Onsager's bound for 8 line charges in a round harmonic trap

8 classical line charges (or point vortices) move in a plane: 6 of kind A (charge q = 1, stiffness s = 1) and 2 of kind B (charge q = 3, stiffness s = 8). A pair at distance r has the energy −qq′ ln r, and the trap gives each particle qsρ²/2, where ρ is its distance from the centre. Enclose the lowest energy E₀.

Bounds are rounded outwards (lower ones down, upper ones up). Percentage gaps come from the printed bounds.

Onsager's idea is to smear each charge over a disc of radius a. By Newton's theorem that can only lower the repulsions, and it adds the self-energy q²(1/8 − ½ ln a). The result is a charged fluid, whose energy is convex in its density, so it can't lie below the fluid's equilibrium.

The fluid. A layer that encloses the charge y balances at ρ² = y/s, and adds (y/2)(1 − ln(y/s)) per unit charge, whose integral is y²(3/8 − ¼ ln(y/s)). Stiffer kinds lie inside, with empty gaps between them.
kind | y | ρ | energy
B | 0 to 6 | 0 to 0.866 | 16.089
A | 6 to 12 | 2.449 to 3.464 | −32.831
The total is −16.742.

Smearing also raises a particle's trap energy by (1/4)qsa². The two costs are least at a² = q/s, when the disc has the fluid's density, and then total q²(3/8 − ½ ln a). The table uses the unrounded a.
kind | a | cost each | cost in all
A | 1 | 0.375 | 2.250
B | 0.6124 | 5.58187 | 11.164
Subtracting 13.414 gives E₀ ≥ −30.16.

The best of 300 numerical descents gives −30.16 ≤ E₀ ≤ −28.66. Its particles lie at these ρ:
kind | fluid | crystal | 2a | median distance to the nearest particle of any kind
A | 2.45–3.46 | 6 at 2.89–2.93 | 2.00 | 2.57
B | 0.00–0.87 | 2 at 0.43 | 1.22 | 0.87

Overlapping discs account for 9.3% of the gap (uncertified, from unrounded values): 1 BB pair within 1.22, the closest at 0.87. The rest is the smeared crystal's energy above the fluid's. Relative to Σq² = 24, the gap is 6.3%. Other shapes, each at its best size, do no better:
smearing | lower bound | gap
hollow rings | −31.32 | 11%
Gaussian clouds | −30.62 | 8.2%
discs of one radius, 0.667 | −30.61 | 8.1%